Two unequal rooms joined by two doors

The hard box 0 < x < 10, 0 < y < 4 has a thin hard wall at x = 6, open for 0 < y < 1 and 2 < y < 3. Bound the lowest levels of the continuum −∇².

Bounds, including those on the lowest level's shift, are rounded outwards (lower ones down, upper ones up). Gaps, percentages and the shift come from the printed numbers.

Without the wall, the first levels are 29π²/400 = 0.7155 and 41π²/400 = 1.012. With the doors shut, the first is 13π²/144 = 0.891006. At energy E, the mode sin qy with q = mπ/4 has κ = √(q² − E), and with unit value at the wall and zero at both ends, its slope drops there by D = κ(coth 6κ + coth 4κ).

Weinstein's method lowers the levels by relaxing ψ = 0 on the wall to the single condition ∫gψ dy = 0. Take g = 7 on (1, 1.25), 5 on (1.25, 1.75), 12 on (1.75, 2), 10 on (3, 3.25) and 2 on (3.25, 4), so that G = ∫g sin qy dy = [7 cos(q) − 2 cos(5q/4) + 7 cos(7q/4) − 12 cos(2q) + 10 cos(3q) − 8 cos(13q/4) − 2 cos(4q)]/q. At E = 0.878:

m | κ | D | G | G²/D ≤
1 | 0.511028i | −7.024 | 8.639 | −10.62
2 | 1.261 | 2.522 | 0.787 | 0.25
3 | 2.162 | 4.324 | 0.269 | 0.02
4 | 2.9986 | 5.997 | −6.041 | 6.09
5 | 3.8136 | 7.627 | 0.434 | 0.03
6 | 4.6183 | 9.237 | 2.730 | 0.81
7 | 5.417 | 10.83 | −2.382 | 0.53
8 | 6.213 | 12.43 | 0.477 | 0.02
9 | 7.006 | 14.01 | 1.818 | 0.24
10 | 7.798 | 15.60 | 0.909 | 0.06

The later terms add at most 1.81, for a total of at most −0.76. A negative total means that the constraint removes the one level below E, so λ₁ ≥ 0.878. From above, let ψ solve −∇²ψ = Eψ in each room. Across the doors it is piecewise linear, with 0 at the ends and 1 at 0.5 and 3 at 2.5. Its transform is F = [4 sin(q/2) − 2 sin(q) − 6 sin(2q) + 12 sin(5q/2) − 6 sin(3q)]/q². At E = 0.884:

m | κ | D | F | F²D ≤
1 | 0.5168653i | −13.067 | 1.5570 | −31.67
2 | 1.2583 | 2.517 | −0.671 | 1.14
3 | 2.1605 | 4.321 | −0.100 | 0.05
4 | 2.9976 | 5.995 | 1.621 | 15.76
5 | 3.813 | 7.626 | −0.080 | 0.05
6 | 4.6176 | 9.235 | −0.435 | 1.75
7 | 5.417 | 10.83 | 0.803 | 6.99
9 | 7.006 | 14.01 | −0.486 | 3.31
10 | 7.798 | 15.60 | 0.157 | 0.39
11 | 8.588 | 17.18 | 0.017 | 0.01

The modes that the table skips have F = 0. The later terms add at most 1.44, for a total of at most −0.78. This has the sign of ∫|∇ψ|² − Eψ², so λ₁ ≤ 0.884. With several functions of each kind the sums become matrices, whose negative eigenvalues count the levels. The first row below starts afresh, with a constant g on each piece of wall and a single hat function in each door, and later rows subdivide these, most finely near the wall's tips.

functions g, ψ | λ₁ | λ₂ | λ₃ | λ₄ | λ₁'s gap/shift | time
2, 2 | 0.8752 to 0.8839 | 1.183 to 1.210 | 1.656 to 1.686 | 2.660 to 2.733 | 83% | 0.2 s
7, 5 | 0.8791 to 0.8820 | 1.195 to 1.205 | 1.669 to 1.680 | 2.722 to 2.730 | 28% | 0.2 s
14, 12 | 0.88009 to 0.88082 | 1.198 to 1.201 | 1.672 to 1.676 | 2.725 to 2.728 | 6.9% | 0.3 s
31, 29 | 0.880414 to 0.880470 | 1.199 to 1.200 | 1.674 to 1.675 | 2.726 to 2.727 | 0.53% | 0.4 s

The shift of λ₁ from the shut room is 0.01053 to 0.01060, and the table divides by the first. That is 6.0% of what removing the wall would give, with 50% of it open.